A lower bound from an effective Hamiltonian: 6 electrons in 6 orbitals of alanine with its C4–O6 bond stretched to 2.20 Å

Alanine (C₃H₇NO₂, SMILES CC(N)C(=O)O, with its heavy atoms numbered from the left), with its C4–O6 bond stretched from 1.34 to 2.20 Å. Bond lengths in Å: C2–C4 1.53; C4–O5 1.20; C2–H10 1.10. We keep 6 electrons in 6 localized RHF/6-31G orbitals, and freeze the other 42. Filled in the mean field: 1 = σ(C2–C4), 2 = σ(C2–H10), 3 = σ(C4–O6). Empty: 4 = σ*(O5–C4–O6), 5 = σ*(C2–C4), 6 = σ*(C2–H10).
H = Σ h_pq E_pq + ½ Σ (pq|rs) (E_pq E_rs − δ_qr E_ps), where E_pq = a†_p↑ a_q↑ + a†_p↓ a_q↓. It is defined by these rounded integrals, in millihartree, with h_pq = h_qp and (pq|rs) = (qp|rs) = (rs|pq). Any others are small, and are set to zero.
h11 = −2946, h22 = −2605, h33 = −2066, h44 = −1879, h55 = −1995, h66 = −1697, h12 = −151, h13 = 10, h14 = −6, h15 = −14, h16 = −51, h23 = 13, h24 = −6, h25 = −92, h26 = −186, h34 = −164, h35 = 111, h36 = 10, h45 = 107, h46 = −3, h56 = −57
(11|11) = 692, (11|22) = 397, (11|33) = 312, (11|44) = 422, (11|55) = 610, (11|66) = 388, (22|22) = 688, (22|33) = 207, (22|44) = 231, (22|55) = 446, (22|66) = 636, (33|33) = 567, (33|44) = 456, (33|55) = 288, (33|66) = 202, (44|44) = 515, (44|55) = 376, (44|66) = 225, (55|55) = 612, (55|66) = 442, (66|66) = 639
(12|12) = 16, (13|13) = 20, (14|14) = 33, (15|15) = 143, (16|16) = 14, (25|25) = 25, (26|26) = 159, (34|34) = 152, (35|35) = 21, (45|45) = 27, (56|56) = 24
(11|12) = 16, (11|13) = −27, (11|14) = −29, (11|15) = −44, (11|16) = 5, (11|24) = 6, (11|25) = 34, (11|26) = 85, (11|34) = 108, (11|35) = −47, (11|45) = 31, (11|56) = 15, (22|12) = 18, (22|13) = −25, (22|14) = −6, (22|15) = 87, (22|16) = 25, (22|23) = −8, (22|24) = −7, (22|25) = 9, (22|26) = 5, (22|34) = 32, (22|35) = −43, (22|45) = 9, (22|56) = 13, (33|12) = 6, (33|13) = 30, (33|14) = 25, (33|15) = −48, (33|25) = 12, (33|26) = 13, (33|34) = −94, (33|35) = 40, (33|45) = −36, (33|46) = −4, (33|56) = 7, (44|13) = 22, (44|14) = 12, (44|15) = −94, (44|24) = 5, (44|25) = 17, (44|26) = 24, (44|34) = 41, (44|35) = 14, (44|45) = 4, (44|56) = 8, (55|12) = 13, (55|13) = −32, (55|14) = −21, (55|15) = 26, (55|25) = 22, (55|26) = 111, (55|34) = 84, (55|35) = −52, (55|45) = 28, (55|46) = −4, (55|56) = 4, (66|12) = 11, (66|13) = −27, (66|14) = −7, (66|15) = 91, (66|16) = 20, (66|23) = −6, (66|24) = −6, (66|26) = −14, (66|34) = 30, (66|35) = −43, (66|45) = 10, (66|46) = −4, (66|56) = 7
(12|15) = 7, (12|16) = 13, (12|25) = 16, (12|26) = 8, (12|56) = 15, (13|14) = 22, (13|15) = −26, (13|26) = −14, (13|34) = 4, (13|45) = −15, (14|26) = −6, (14|35) = −5, (14|45) = −23, (15|16) = 5, (15|24) = −5, (15|26) = 41, (15|34) = −38, (15|35) = −19, (15|45) = −5, (15|56) = −5, (16|25) = 13, (16|26) = −5, (16|56) = 16, (23|25) = −4, (23|56) = −4, (25|26) = 6, (25|34) = 5, (25|36) = −4, (25|56) = 21, (26|34) = 11, (26|35) = −16, (26|45) = 6, (26|56) = −7, (34|35) = −33, (34|45) = 29, (36|56) = −4

The aim is a lower bound on the lowest singlet level from a small matrix. The search is for the few configurations that have to be treated exactly. The exact low levels and their states were computed first, by diagonalization. No proof relies on them, but they were used to pose the problem, and help to choose where to start, which bounds to try or keep and when to stop. A ket such as |22ud00⟩ is the normalized, spin-adapted configuration with those occupations n1, n2, …, where u and d are single electrons that raise and lower the running spin by ½ (Condon–Shortley phases, creators in orbital order). Numbers are shown rounded, so 0.00 need not be exactly zero, and bounds are rounded outwards. Any number whose inputs aren't all shown comes from unrounded values, and a list of the lowest or largest may stop within a tie.

Setting up
E₁ ≤ E₂ ≤ … are the levels of H on the 175 singlet configurations of 6 electrons.
Measure energies from ⟨222000|H|222000⟩ = 2h11 + 2h22 + 2h33 + (11|11) + (22|22) + (33|33) + 4(11|22) + 4(11|33) + 4(22|33) − 2(12|12) − 2(13|13) = −2·2946 − 2·2605 − 2·2066 + 692 + 688 + 567 + 4·397 + 4·312 + 4·207 − 2·16 − 2·20 = −9695. The mean field of |222000⟩, F_pq = h_pq + Σ_r n_r [(pq|rr) − ½(pr|rq)], has F11 = −872, F22 = −725, F33 = −481, F44 = 154, F55 = 504, F66 = 582, F12 = −105, F13 = −37, F36 = 10, F45 = 148 and F46 = −11, with the rest at most 5 in size.
The lowest diagonal energies:
  |222000⟩ at 0
  ⟨22ud00|H|22ud00⟩ = F44 − F33 − (33|44) + 2(34|34) = 154 + 481 − 456 + 2·152 = 483 (σ(C4–O6) → σ*(O5–C4–O6))
  ⟨2u2d00|H|2u2d00⟩ = F44 − F22 − (22|44) = 154 + 725 − 231 = 648 (σ(C2–H10) → σ*(O5–C4–O6))
  ⟨u22d00|H|u22d00⟩ = F44 − F11 − (11|44) + 2(14|14) = 154 + 872 − 422 + 2·33 = 670 (σ(C2–C4) → σ*(O5–C4–O6))
  |22u0d0⟩ at 739

Round 1
Gershgorin's theorem, with positive weights w, comes from a square (w_g c_f ± w_f c_g)² in the amplitudes of each two coupled configurations. Outside a chosen model space, it puts H above the diagonal matrix G_f = H_ff − R_f/w_f, with R_f = Σ |H_fg| w_g over the others outside. If the model space has m configurations, then by min-max level m + 1 is at least the lowest row G_f.
Take |222000⟩ as the model space. To reach a target t, start at w = 1 and keep raising each weight to the first whole number above R_f/(H_ff − t).
Take the target t = 0.2 H_ff − 190, the best for the fold below of ten that were tried, each raised by bisection as far as limited weights allow. 36 rows fall short, the worst needing 1343/576 = 2.3 for |22ud00⟩, 1486/781 = 1.9 for |22u0d0⟩ and 2108/1106 = 1.9 for |u2dud0⟩. The weights settle at 39 for |22ud00⟩; 31 for |22u0d0⟩; 30 for |220200⟩; 29 for |u2dud0⟩; 25 for |220ud0⟩; 23 for |u22d00⟩; 22 for |u2d200⟩; 2 to 19 for 165 more; 1 elsewhere. For example:
  |22ud00⟩: 483 − (191·30 to |220200⟩ + 118·31 to |22u0d0⟩ + 12739 to 46 others)/39 = −84
Let i and j run over a model space, and on the span of the other configurations let H be at least a diagonal matrix with entries b_f > e. Completing the square in their amplitudes folds them into the effective Hamiltonian M_ij = H_ij − Σ_f H_if H_fj/(b_f − e) (Löwdin's partitioning). As H − e has no more negative eigenvalues than M − e, and M falls as e rises, level k is at least the lesser of e and M's k-th eigenvalue.
Fold into |222000⟩, with b_f = 0.2 H_ff − 190 and e = −255. This e is a round value near the best one, which was found numerically. The largest terms:
  |220200⟩: coupling 152; H_ff = 832, b_f − e = 231
  |202002⟩: coupling 159; H_ff = 1715, b_f − e = 408
  |u2udd0⟩: coupling −57; H_ff = 1399.5, b_f − e = 345
  |022020⟩: coupling 143; H_ff = 1902, b_f − e = 445
Then:
  M11 = 0 − 152²/231 − 159²/408 − 143²/445 − … = −256.4
So E₁ ≥ −256.4.
A configuration with the coupling v to M's eigenvector costs the bound v²/(b_f − e), against a second-order estimate of v²/(H_ff − e). Moving it into the model space should save about the difference, but moving in a low configuration may instead raise every b_f.
Candidates:
  |22ud00⟩: H_ff = 483, v = 0, cost 0, estimate 0
  |220200⟩: H_ff = 832, v = 152, cost 100, estimate 21
  |202002⟩: H_ff = 1715, v = 159, cost 62, estimate 13
  |022020⟩: H_ff = 1902, v = 143, cost 46, estimate 9.5
Moving in each pair, with a new scan of the targets for each:
  |22ud00⟩ and |220200⟩, with t = 10: E₁ ≥ −166
  |22ud00⟩ and |202002⟩, with t = 0.2 H_ff − 110: E₁ ≥ −217
  |22ud00⟩ and |022020⟩, with t = 10: E₁ ≥ −219
  |220200⟩ and |202002⟩, with t = 0.2 H_ff − 130: E₁ ≥ −188
  |220200⟩ and |022020⟩, with t = 0.2 H_ff − 120: E₁ ≥ −191
  |202002⟩ and |022020⟩, with t = 0.2 H_ff − 180: E₁ ≥ −200

Round 2
Take |222000⟩, |22ud00⟩ and |220200⟩ as the model space.
Take the target t = 10. 24 rows fall short, the worst needing 1316/638 = 2.1 for |2u2d00⟩, 1268/660 = 1.9 for |u22d00⟩ and 1327/729 = 1.8 for |22u0d0⟩. The weights settle at 8 for |2u2d00⟩, |u22d00⟩ and |u2dud0⟩; 7 for |22u0d0⟩, |u2d200⟩ and |2udud0⟩; 2 to 6 for 117 more; 1 elsewhere. For example:
  |2u2d00⟩: 648 − (105·8 to |u22d00⟩ + 139·6 to |2u20d0⟩ + 3403 to 37 others)/8 = 13
Fold into |222000⟩, |22ud00⟩ and |220200⟩, with b_f = G_f and e = −166. The largest terms:
  |22u0d0⟩: couplings 1.4, 118, 41; H_ff = 739, b_f − e = 218
  |220ud0⟩: couplings −47, 4, 270; H_ff = 1275, b_f − e = 309
  |202002⟩: couplings 159, 0, 0; H_ff = 1715, b_f − e = 816
  |022020⟩: couplings 143, 0, 0; H_ff = 1902, b_f − e = 683
  |02ud20⟩: couplings 0, 143, 0; H_ff = 2348, b_f − e = 176
Then:
  M11 = 0 − 159²/816 − 143²/683 − 57²/308 − … = −111.5
  M22 = 483 − 143²/176 − 118²/218 − 159²/1032 − … = 212.2
  M33 = 832 − 270²/309 − 159²/1348 − 143²/1200 − … = 492.7
  M23 = 190.9 − 118·41/218 − 71·92/565 − 23·66/308 + … = 147.9
  M13 = 152 + 47·270/309 − 57·66/308 − 19·19/223 + … = 174.4
M's lower triangle:
  |222000⟩: −111.5
  |22ud00⟩: −10.4, 212.2
  |220200⟩: 174.4, 147.9, 492.7
Its eigenvalues are −164.9, 166.7 and 591.6. So E₁ ≥ −166.
The eigenvector for E₁ is (0.95, 0.14, −0.28). Candidates:
  |220ud0⟩: H_ff = 1275, v = −120, cost 47, estimate 10
  |2u2d00⟩: H_ff = 648, v = −2.0, cost 0.023, estimate 0.005
  |202002⟩: H_ff = 1715, v = 151, cost 28, estimate 12
  |u22d00⟩: H_ff = 670, v = 2.3, cost 0.028, estimate 0.006
  |022020⟩: H_ff = 1902, v = 136, cost 27, estimate 8.9
Moving in each pair, with a new scan of the targets for each:
  |220ud0⟩ and |2u2d00⟩, with t = 80: E₁ ≥ −142
  |220ud0⟩ and |202002⟩, with t = 0.3 H_ff − 210: E₁ ≥ −134
  |220ud0⟩ and |u22d00⟩, with t = 90: E₁ ≥ −138
  |220ud0⟩ and |022020⟩, with t = 20: E₁ ≥ −122
  |2u2d00⟩ and |202002⟩, with t = 50: E₁ ≥ −154
  |2u2d00⟩ and |u22d00⟩, with t = 0.3 H_ff − 190: E₁ ≥ −176
  |2u2d00⟩ and |022020⟩, with t = 70: E₁ ≥ −149
  |202002⟩ and |u22d00⟩, with t = 80: E₁ ≥ −143
  |202002⟩ and |022020⟩, with t = 0.2 H_ff − 80: E₁ ≥ −137
  |u22d00⟩ and |022020⟩, with t = 80: E₁ ≥ −143

Round 3
Take |222000⟩, |22ud00⟩, |220200⟩, |220ud0⟩ and |022020⟩ as the model space.
Take the target t = 20. 23 rows fall short, the worst needing 1316/628 = 2.1 for |2u2d00⟩, 1261/650 = 1.9 for |u22d00⟩ and 1951/1124.5 = 1.7 for |u2dud0⟩. The weights settle at 7 for |2u2d00⟩ and |u22d00⟩; 6 for |u2dud0⟩ and |2udud0⟩; 2 to 5 for 99 more; 1 elsewhere. For example:
  |2u2d00⟩: 648 − (105·7 to |u22d00⟩ + 139·5 to |2u20d0⟩ + 2934 to 37 others)/7 = 25
Fold into |222000⟩, |22ud00⟩, |220200⟩, |220ud0⟩ and |022020⟩, with b_f = G_f and e = −122. The largest terms:
  |22u0d0⟩: couplings 1.4, 118, 41, 178, 37; H_ff = 739, b_f − e = 263
  |220020⟩: couplings 21, 0, 27, 304, 20; H_ff = 2039, b_f − e = 777
  |200202⟩: couplings 0, 0, 159, 0, 0; H_ff = 2543, b_f − e = 256
  |200ud2⟩: couplings 0, 0, 0, 159, 0; H_ff = 2991, b_f − e = 271
  |022ud0⟩: couplings 0, 26, 0, 20, 161; H_ff = 1609, b_f − e = 270
  |020220⟩: couplings 0, 0, 143, 0, 152; H_ff = 2660, b_f − e = 411
Then:
  M11 = 0 − 159²/929 − 57²/331 − 43²/193 − … = −71.5
  M22 = 483 − 118²/263 − 143²/786 − 61²/163 − … = 303.2
  M33 = 832 − 159²/256 − 143²/411 − 92²/500 − … = 616.6
  M44 = 1275 − 178²/263 − 304²/777 − 159²/271 − … = 795.4
  M35 = 0 − 143·152/411 − 66·66/331 − 41·37/263 + … = −77.4
M's lower triangle:
  |222000⟩: −71.5
  |22ud00⟩: −10.64, 303.16
  |220200⟩: 134.4, 154.64, 616.6
  |220ud0⟩: −35.7, −41.95, 230.57, 795.4
  |022020⟩: 125.7, 11.5, −77.4, −38.7, 1539.0
Its eigenvalues are −121.1, 227.0, 566.35, 952.2 and 1558.3. So E₁ ≥ −122.

A trial state for E₁
Let ψ be the normalized lowest state in a trial space of selected configurations, with the mean μ (an upper bound), the residual r = (H − μ)ψ and the variance σ² = |r|². Select |222000⟩, |22ud00⟩, |220200⟩, |220ud0⟩ and |022020⟩. Then μ = −46.67 and σ² = 41100. Here ψ = 0.97|222000⟩ − 0.21|220200⟩ + 0.08|220ud0⟩ + 0.07|22ud00⟩ − 0.07|022020⟩.
The largest |r| are 154 on |202002⟩, 52 on |ud20ud⟩ and 42 on |uu20dd⟩. Totals above each cut:
  above 100: one configuration, gain 13, share 58%
  above 50: two configurations, gain 15, share 64%
  above 30: nine configurations, gain 20, share 88%
  above 10: 23 configurations, gain 22, share 97%
Here the gains are second-order estimates, and the shares are parts of |r|². Add all above 30, which takes the trial space from five to 14 configurations. Then μ = −66.58 and σ² = 6910.

Result
So E₁ lies in [−122, −66.5], a window of 55.5. Diagonalization gives E₁ = −70.7 and E₂ = 316 (computed).

A second case: 8 electrons in 6 orbitals of alanine with its O6–H13 bond stretched to 1.10 Å

Alanine (C₃H₇NO₂, SMILES CC(N)C(=O)O, with its heavy atoms numbered from the left), with its O6–H13 bond stretched from 0.97 to 1.10 Å. Bond lengths in Å: C4–O6 1.34. We keep 8 electrons in 6 localized RHF/6-31G* orbitals, and freeze the other 40. Filled in the mean field: 1 = σ(C4–O6), 2 = σ(O6–H13), 3 = sp(O6), 4 = p(O6). Empty: 5 = σ*(O6–H13), 6 = σ*(C4–O6).
Now H has these integrals:
h11 = −5443, h22 = −5059, h33 = −5275, h44 = −4986, h55 = −3683, h66 = −3639, h12 = −306, h13 = −272, h14 = −3, h15 = 68, h16 = 879, h23 = −261, h25 = −1002, h26 = 34, h35 = 15, h36 = 4, h45 = −1, h46 = 1, h56 = −121
(11|11) = 874, (11|22) = 557, (11|33) = 593, (11|44) = 655, (11|55) = 472, (11|66) = 720, (22|22) = 789, (22|33) = 584, (22|44) = 608, (22|55) = 668, (22|66) = 480, (33|33) = 891, (33|44) = 685, (33|55) = 511, (33|66) = 521, (44|44) = 720, (44|55) = 511, (44|66) = 554, (55|55) = 656, (55|66) = 413, (66|66) = 679
(12|12) = 33, (13|13) = 32, (14|14) = 68, (15|15) = 23, (16|16) = 172, (23|23) = 37, (24|24) = 48, (25|25) = 180, (26|26) = 20, (34|34) = 82, (35|35) = 37, (36|36) = 34, (45|45) = 20, (46|46) = 26, (56|56) = 15
(11|12) = 34, (11|13) = 20, (11|15) = −15, (11|16) = −90, (11|23) = −25, (11|25) = 151, (11|26) = −32, (11|35) = −37, (11|36) = −51, (11|56) = 17, (22|12) = 43, (22|13) = −17, (22|15) = 27, (22|16) = −128, (22|23) = 41, (22|25) = 96, (22|26) = −11, (22|35) = 45, (22|36) = 28, (22|56) = 7, (33|12) = −16, (33|13) = 33, (33|15) = −43, (33|16) = −157, (33|23) = 25, (33|25) = 177, (33|26) = 29, (33|35) = −15, (33|36) = 23, (33|56) = 52, (44|12) = 28, (44|13) = 27, (44|15) = −9, (44|16) = −143, (44|23) = 22, (44|25) = 165, (44|26) = −9, (44|36) = −7, (44|56) = 21, (55|12) = 18, (55|13) = −5, (55|15) = 21, (55|16) = −104, (55|23) = 21, (55|25) = 5, (55|35) = 39, (55|36) = 18, (55|56) = 12, (66|12) = 19, (66|13) = 4, (66|15) = −13, (66|16) = −15, (66|23) = −11, (66|25) = 121, (66|26) = −24, (66|35) = −22, (66|36) = −43, (66|56) = 16
(12|13) = −14, (12|15) = 22, (12|16) = −14, (12|23) = −4, (12|25) = 18, (12|26) = −20, (12|35) = 4, (12|56) = −16, (13|15) = −17, (13|16) = −25, (13|23) = −17, (13|25) = 6, (13|26) = 5, (13|35) = −23, (13|36) = −20, (13|56) = 9, (14|24) = 27, (14|34) = 40, (14|45) = 10, (14|46) = −26, (15|16) = 4, (15|25) = −13, (15|26) = −14, (15|35) = 11, (15|36) = 8, (15|56) = −16, (16|25) = −67, (16|26) = −4, (16|35) = 6, (16|36) = −14, (16|56) = −11, (23|25) = 20, (23|26) = 10, (23|35) = 31, (23|36) = 25, (23|56) = 4, (24|34) = 31, (24|45) = 26, (24|46) = −11, (25|26) = −5, (25|35) = −7, (25|36) = 6, (25|56) = 9, (26|35) = 4, (26|36) = 5, (26|56) = 14, (34|45) = 13, (34|46) = −17, (35|36) = 24, (45|46) = −5

The aim is a lower bound on the lowest singlet level from a small matrix. The search is for the few configurations that have to be treated exactly. Again the exact levels and states were used to pose the problem, and help to choose where to start, which bounds to try or keep and when to stop.

Setting up
E₁ ≤ E₂ ≤ … are the levels of H on the 105 singlet configurations of 8 electrons.
Measure energies from ⟨222200|H|222200⟩ = −24124. The mean field of |222200⟩ has F11 = −1092, F22 = −890, F33 = −811, F44 = −568, F55 = 381, F66 = 659, F12 = −215, F13 = −235, F23 = −218 and F56 = 55, with the rest at most 3 in size.
The lowest diagonal energies:
  |222200⟩ at 0
  ⟨222ud0|H|222ud0⟩ = F55 − F44 − (44|55) + 2(45|45) = 381 + 568 − 511 + 2·20 = 478 (p(O6) → σ*(O6–H13))
  ⟨222u0d|H|222u0d⟩ = F66 − F44 − (44|66) + 2(46|46) = 659 + 568 − 554 + 2·26 = 725 (p(O6) → σ*(C4–O6))
  ⟨22u2d0|H|22u2d0⟩ = F55 − F33 − (33|55) + 2(35|35) = 381 + 811 − 511 + 2·37 = 755 (sp(O6) → σ*(O6–H13))
  |2u22d0⟩ at 963, |22u20d⟩ at 1017

Round 1
Take |222200⟩ as the model space.
Take the target t = −40, the best for the fold below of ten that were tried, each raised by bisection as far as limited weights allow. 14 rows fall short, the worst needing 859/518 = 1.7 for |222ud0⟩, 1572/795 = 2.0 for |22u2d0⟩ and 1577/1057 = 1.5 for |22u20d⟩. The weights settle at 8 for |22u2d0⟩; 6 for |2u22d0⟩ and |u222d0⟩; 5 for |22u20d⟩ and |2ud220⟩; 2 to 4 for 64 more; 1 elsewhere. For example:
  |22u2d0⟩: 755 − (262·6 to |u222d0⟩ + 183·6 to |2u22d0⟩ + 3681 to 38 others)/8 = −39
Fold into |222200⟩, with b_f = G_f and e = −177. This e is a round value near the best one, which was found numerically. The largest terms:
  |202220⟩: coupling 180; H_ff = 1675, b_f − e = 431
  |uu22dd⟩: coupling −92; H_ff = 2196.5, b_f − e = 595
  |ud22ud⟩: coupling 81; H_ff = 1897.5, b_f − e = 340
  |022202⟩: coupling 172; H_ff = 2519, b_f − e = 578
Then:
  M11 = 0 − 180²/431 − 172²/578 − 81²/340 − … = −178.23
So E₁ ≥ −178.3.
Candidates:
  |22u2d0⟩: H_ff = 755, v = 0, cost 0, estimate 0
  |202220⟩: H_ff = 1675, v = 180, cost 75, estimate 17
  |u222d0⟩: H_ff = 1047, v = −2.83, cost 0.039, estimate 0.0065
  |ud22ud⟩: H_ff = 1897.5, v = 81, cost 19, estimate 3.2
  |022202⟩: H_ff = 2519, v = 172, cost 51, estimate 11
Moving in each pair, with a new scan of the targets for each:
  |22u2d0⟩ and |202220⟩, with t = 190: E₁ ≥ −111
  |22u2d0⟩ and |u222d0⟩, with t = 190: E₁ ≥ −139
  |22u2d0⟩ and |ud22ud⟩, with t = 0.3 H_ff − 150: E₁ ≥ −133
  |22u2d0⟩ and |022202⟩, with t = 180: E₁ ≥ −115
  |202220⟩ and |u222d0⟩, with t = 130: E₁ ≥ −110
  |202220⟩ and |ud22ud⟩, with t = 0.3 H_ff − 240: E₁ ≥ −108
  |202220⟩ and |022202⟩, with t = 0: E₁ ≥ −96
  |u222d0⟩ and |ud22ud⟩, with t = 0.3 H_ff − 190: E₁ ≥ −141
  |u222d0⟩ and |022202⟩, with t = 0.2 H_ff − 60: E₁ ≥ −136
  |ud22ud⟩ and |022202⟩, with t = 0.3 H_ff − 260: E₁ ≥ −131

Round 2
Take |222200⟩, |202220⟩ and |022202⟩ as the model space.
Take the target t = 0. 14 rows fall short, the worst needing 859/478 = 1.8 for |222ud0⟩, 1543/755 = 2.0 for |22u2d0⟩ and 1541/1017 = 1.5 for |22u20d⟩. The weights settle at 8 for |22u2d0⟩; 6 for |2u22d0⟩ and |u222d0⟩; 5 for |22u20d⟩; 2 to 4 for 61 more; 1 elsewhere. For example:
  |22u2d0⟩: 755 − (262·6 to |u222d0⟩ + 183·6 to |2u22d0⟩ + 3349 to 37 others)/8 = 3
Fold into |222200⟩, |202220⟩ and |022202⟩, with b_f = G_f and e = −96. The largest terms:
  |2u22d0⟩: couplings 1.4, −127, 0; H_ff = 963, b_f − e = 226
  |2ud220⟩: couplings 9.9, −297, 0; H_ff = 1599, b_f − e = 277
  |u2d202⟩: couplings 20, 0, −330; H_ff = 2249, b_f − e = 248
  |ud2220⟩: couplings 18, −296, 0; H_ff = 1913, b_f − e = 470
  |ud2202⟩: couplings 5.7, 0, −293; H_ff = 2361, b_f − e = 674
Then:
  M11 = 0 − 81²/357 − 92²/785 − 34²/156 − … = −49.4
  M22 = 1675 − 297²/277 − 296²/470 − 127²/226 − … = 992.8
  M33 = 2519 − 330²/248 − 293²/674 − 105²/331 − … = 1830.9
  M23 = 0 − 172·180/984 − 116·116/785 − 35·35/357 + … = −58.4
  M12 = 180 − 92·116/785 + 18·296/470 + 9.9·297/277 + … = 175.4
M's lower triangle:
  |222200⟩: −49.44
  |202220⟩: 175.4, 992.8
  |022202⟩: 176.4, −58.4, 1830.9
Its eigenvalues are −95.7, 1020.5 and 1849.4. So E₁ ≥ −96.
The eigenvector for E₁ is (0.98, −0.16, −0.09). Candidates:
  |22u2d0⟩: H_ff = 755, v = 4.6, cost 0.22, estimate 0.025
  |2ud220⟩: H_ff = 1599, v = 58, cost 12, estimate 2.0
  |u222d0⟩: H_ff = 1047, v = 2.9, cost 0.047, estimate 0.007
  |u2d202⟩: H_ff = 2249, v = 51, cost 10, estimate 1.1
  |ud22ud⟩: H_ff = 1897.5, v = 71, cost 14, estimate 2.5
Moving in each pair, with a new scan of the targets for each:
  |22u2d0⟩ and |2ud220⟩, with t = 0.2 H_ff + 30: E₁ ≥ −76.2
  |22u2d0⟩ and |u222d0⟩, with t = 0.2 H_ff + 40: E₁ ≥ −80.7
  |22u2d0⟩ and |u2d202⟩, with t = 190: E₁ ≥ −79.9
  |22u2d0⟩ and |ud22ud⟩, with t = 0.2 H_ff + 80: E₁ ≥ −70.3
  |2ud220⟩ and |u222d0⟩, with t = 190: E₁ ≥ −75.9
  |2ud220⟩ and |u2d202⟩, with t = 0.3 H_ff − 210: E₁ ≥ −77.3
  |2ud220⟩ and |ud22ud⟩, with t = 0.3 H_ff − 170: E₁ ≥ −65.7
  |u222d0⟩ and |u2d202⟩, with t = 0.2 H_ff: E₁ ≥ −82.2
  |u222d0⟩ and |ud22ud⟩, with t = 0.2 H_ff + 30: E₁ ≥ −72.4
  |u2d202⟩ and |ud22ud⟩, with t = 0.3 H_ff − 200: E₁ ≥ −71.8

Round 3
Take |222200⟩, |202220⟩, |022202⟩, |2ud220⟩ and |ud22ud⟩ as the model space.
Take the target t = 0.3 H_ff − 170. 27 rows fall short, the worst needing 859/505 = 1.7 for |222ud0⟩, 1338/698.5 = 1.9 for |22u2d0⟩ and 1528/882 = 1.7 for |22u20d⟩. The weights settle at 33 for |22u2d0⟩; 27 for |22u20d⟩; 26 for |u222d0⟩; 25 for |2u22d0⟩; 22 for |2u220d⟩; 20 for |2ud2ud⟩; 2 to 19 for 94 more. For example:
  |22u2d0⟩: 755 − (262·26 to |u222d0⟩ + 183·25 to |2u22d0⟩ + 11166 to 35 others)/33 = 72
Fold into |222200⟩, |202220⟩, |022202⟩, |2ud220⟩ and |ud22ud⟩, with b_f = 0.3 H_ff − 170 and e = −65.7. The largest terms:
  |22u2d0⟩: couplings 0, −28, 0, 202, 3.5; H_ff = 755, b_f − e = 122
  |220220⟩: couplings 37, 37, 0, −274, 0; H_ff = 1961, b_f − e = 484
  |2022ud⟩: couplings −7.1, 68, 0, 4, −301; H_ff = 1941, b_f − e = 478
  |u2d202⟩: couplings 20, 0, −330, 0, −1.4; H_ff = 2249, b_f − e = 570
  |ud2220⟩: couplings 18, −296, 0, 235, 60; H_ff = 1913, b_f − e = 470
  |uu22dd⟩: couplings −92, −116, −116, −7.3, −268; H_ff = 2196.5, b_f − e = 555
Then:
  M11 = 0 − 92²/555 − 37²/484 − 34²/492 − … = −29.8
  M22 = 1675 − 296²/470 − 127²/185 − 172²/1172.5 − … = 1308.5
  M33 = 2519 − 330²/570 − 293²/604 − 105²/308 − … = 2058.4
  M44 = 1599 − 202²/122 − 274²/484 − 235²/470 − … = 882.9
  M24 = −297.0 + 296·235/470 + 28·202/122 + 37·274/484 + … = −57.0
M's lower triangle:
  |222200⟩: −29.8
  |202220⟩: 166.4, 1308.5
  |022202⟩: 160.2, −55.9, 2058.4
  |2ud220⟩: 27.7, −57.0, −2.1, 882.9
  |ud22ud⟩: 40.5, 21.8, 0.1, −39.1, 1200.4
Its eigenvalues are −65.6, 874.3, 1198.1, 1340.5 and 2073.1. So E₁ ≥ −65.7.

A trial state for E₁
Select |222200⟩, |202220⟩, |022202⟩, |2ud220⟩ and |ud22ud⟩. Then μ = −34.5 and σ² = 15800. Here ψ = 0.99|222200⟩ − 0.11|202220⟩ − 0.07|022202⟩ − 0.04|ud22ud⟩ − 0.03|2ud220⟩.

Result
So E₁ lies in [−65.7, −34.5], a window of 31.2. Diagonalization gives E₁ = −41.90 and E₂ = 415 (computed).